Sums of squares for the gap of a 5-state chain with a matrix-product ground state

On an infinite chain with the states |0⟩, |1⟩, |2⟩, |3⟩, |4⟩, Ω has amplitudes ⋯A(s₁)A(s₂)⋯, where
A(0) = [[0,0,1], [−1,0,0], [0,−1,0]]
A(1) = [[0,2,0], [0,0,−1], [1,0,0]]
A(2) = [[0,0,1], [2,0,0], [0,−1,0]]
A(3) = [[0,1,0], [0,0,−1], [2,0,0]]
A(4) = [[1,0,0], [0,−1,0], [0,0,1]]
In H = Σhᵢ, each h projects 2 adjacent sites on the kernel of their density matrix in Ω. Bound the bulk gap Δ.

All bounds are rounded outwards (lower ones down, upper ones up). The percentage after “at least” comes from the printed bounds, and is rounded down.

The entries of A(s₁)A(s₂) give the 2-site states that occur in Ω:
(1,1): |01⟩ + 2|03⟩ − 2|10⟩ + 4|12⟩ + |21⟩ + 2|23⟩ − |30⟩ + 2|32⟩ + |44⟩
(1,2): −|00⟩ − |02⟩ − 2|14⟩ − |20⟩ − |22⟩ − |34⟩ + 2|41⟩ + |43⟩
(1,3): |04⟩ − 2|11⟩ − 2|13⟩ + |24⟩ − |31⟩ − |33⟩ + |40⟩ + |42⟩
(2,1): −|04⟩ − |11⟩ − 2|13⟩ + 2|24⟩ − |31⟩ − 2|33⟩ + |40⟩ − 2|42⟩
(2,2): −2|01⟩ − |03⟩ + |10⟩ + |12⟩ + 4|21⟩ + 2|23⟩ + |30⟩ + |32⟩ + |44⟩
(2,3): −|00⟩ − |02⟩ − |14⟩ + 2|20⟩ + 2|22⟩ − |34⟩ + |41⟩ + |43⟩
(3,1): |00⟩ − 2|02⟩ + |14⟩ + |20⟩ − 2|22⟩ + 2|34⟩ + |41⟩ + 2|43⟩
(3,2): |04⟩ + 2|11⟩ + |13⟩ + |24⟩ + 4|31⟩ + 2|33⟩ − |40⟩ − |42⟩
(3,3): |01⟩ + |03⟩ + |10⟩ + |12⟩ + |21⟩ + |23⟩ + 2|30⟩ + 2|32⟩ + |44⟩
They span 9 of 25 dimensions. Products of length 2 span all 3×3 matrices and 3 sites have exactly 9 zero-energy states. So on any longer stretch those differ only by their end indices, and Ω is the infinite chain's only one. The range of h, split into the parts P that it does not mix, is the orthogonal complement, spanned by these vectors:
P₁: |02⟩ + |43⟩; |00⟩ − |02⟩ − |20⟩ + |22⟩; |00⟩ − |14⟩ + |20⟩ − |22⟩ − |34⟩ − |41⟩; |00⟩ + |02⟩ + |14⟩ + |20⟩ − |22⟩ − 2|34⟩ + |41⟩; |00⟩ + |02⟩ − |14⟩ + |22⟩ + 2|34⟩ + 2|41⟩ − |43⟩
P₂: |01⟩ − |10⟩ − |12⟩ + |21⟩; |03⟩ + |21⟩ − |23⟩ − |44⟩; |10⟩ − |30⟩ + |32⟩ − |44⟩; |12⟩ + |30⟩ − |32⟩ − |44⟩; |01⟩ − |03⟩ + |12⟩ + |21⟩ − 2|23⟩; 2|01⟩ + |10⟩ + |21⟩ − |30⟩ − 2|32⟩ + 2|44⟩
P₃: |04⟩ − |31⟩ + |33⟩ − |42⟩; |24⟩ − |31⟩ + |33⟩ − |40⟩; |04⟩ + |11⟩ + |13⟩ + |24⟩ − |31⟩ + |40⟩; |04⟩ + 2|11⟩ − |13⟩ − |31⟩; |04⟩ − 2|33⟩ − 3|40⟩

The transfer map E(X) = ΣA(s)XA(s)ᵀ is [[1,5,2], [5,1,2], [5,2,1]] on X₁₁,X₂₂,X₃₃ and [[−1,−3,1], [−1,−1,−3], [4,−2,1]] on X₁₂,X₂₃,X₃₁ (likewise transposed). From (x + 4)(x + 1)(x − 8)(x³ + x² − 14x − 46)² = 0 its top eigenvalue is λ = 8, with left eigenvector L = diag(15, 13, 8) and right R = diag(1, 1, 1). The next in modulus is 4.46, so the correlation length is 1.71.

One site has density matrix [[36,0,−3,0,0], [0,81,0,59,0], [−3,0,75,0,0], [0,59,0,60,0], [0,0,0,0,36]]/288. A single mode Σₓe^(ikx)(Oₓ − ⟨O⟩)Ω is orthogonal to Ω, so Δ is at most its energy f/S, where f and S are the Fourier sums over all x of ⟨O₀†HOₓ⟩ and of the connected Cₓ = ⟨O₀†Oₓ⟩. Cₓ and S come from unrounded values. The 9 best distinct bounds from the |s⟩⟨t|, with k the best multiple of π/2 or π/3 for each O:
O | ⟨O⟩ | C₀, C₁, C₂ | f | k | S | Δ ≤
|1⟩⟨0| | 0 | 1/8, −1/48, 43/4608 | 0.12764 − 0.0086156 cos k | π | 311/1719 | 0.754
|1⟩⟨1| | 9/32 | 207/1024, −103/3072, 103/6144 | 0.2375 − 0.01151 cos k | π | 0.3363 | 0.741
|1⟩⟨2| | 0 | 25/96, 5/96, 233/9216 | 0.285 − 0.00632 cos k | 0 | 0.485 | 0.575
|1⟩⟨4| | 0 | 1/8, −65/2304, 35/4608 | 0.1251 − 0.02089 cos k | π | 0.1936 | 0.755
|2⟩⟨0| | −1/96 | 0.125, −109/9216, 125/9216 | 0.1089 + 0.01921 cos k | π | 0.2072 | 0.433
|2⟩⟨1| | 0 | 9/32, 5/96, 233/9216 | 0.2895 − 0.04543 cos k | 0 | 0.5056 | 0.483
|2⟩⟨3| | 0 | 5/24, 17/384, 265/9216 | 0.17544 − 0.027894 cos k | 0 | 449/1056 | 0.348
|2⟩⟨4| | 0 | 1/8, −5/256, 0.0139 | 0.11123 − 0.0075356 cos k | π | 0.20335 | 0.585
|3⟩⟨2| | 0 | 25/96, 17/384, 265/9216 | 0.268 + 0.00871 cos k | 0 | 21/44 | 0.580
Optimizing a plane wave of one tensor B that replaces the A's on 1, 2, 3 sites (36, 180, 900 parameters, 5 s) gives Δ ≤ 0.0749, 0.0641, 0.0626 at k = 0.

Lower bounds. Let εₘ be the least nonzero level of m consecutive terms with open ends. Terms more than 1 apart commute, so their products are ≥ 0, and ‖h‖ ≤ 1. Squaring the block and adding its translates, as Knabe did, then gives Δ ≥ (mεₘ − 1)/(m − 1), which no length below makes positive. More flexibly, a semidefinite program makes Σᵢⱼhᵢhⱼ/(m − |i − j|) − γΣhᵢ/m + Y⊗1 − 1⊗Y ≥ 0 on the block, where Y acts on the excited states of m − 1 terms, within each class of strings that they connect. Over all translates Y cancels and only distant products are missing, so H² ≥ γH and Δ ≥ γ.
m | largest matrix | εₘ ≥ | unknowns in Y | γ | seconds
2 | 42 | 0.0781 | 51 | fails (≈ −0.61) | 0.04
3 | 209 | 0.0835 | 2301 | fails (≈ −0.0079) | 5

So Δ ≤ 0.0626, and none of these lower bounds is positive. The level ε₃ exceeds Δ by at least 33%. A ring of 6 sites has gap 0.0574 (uncertified).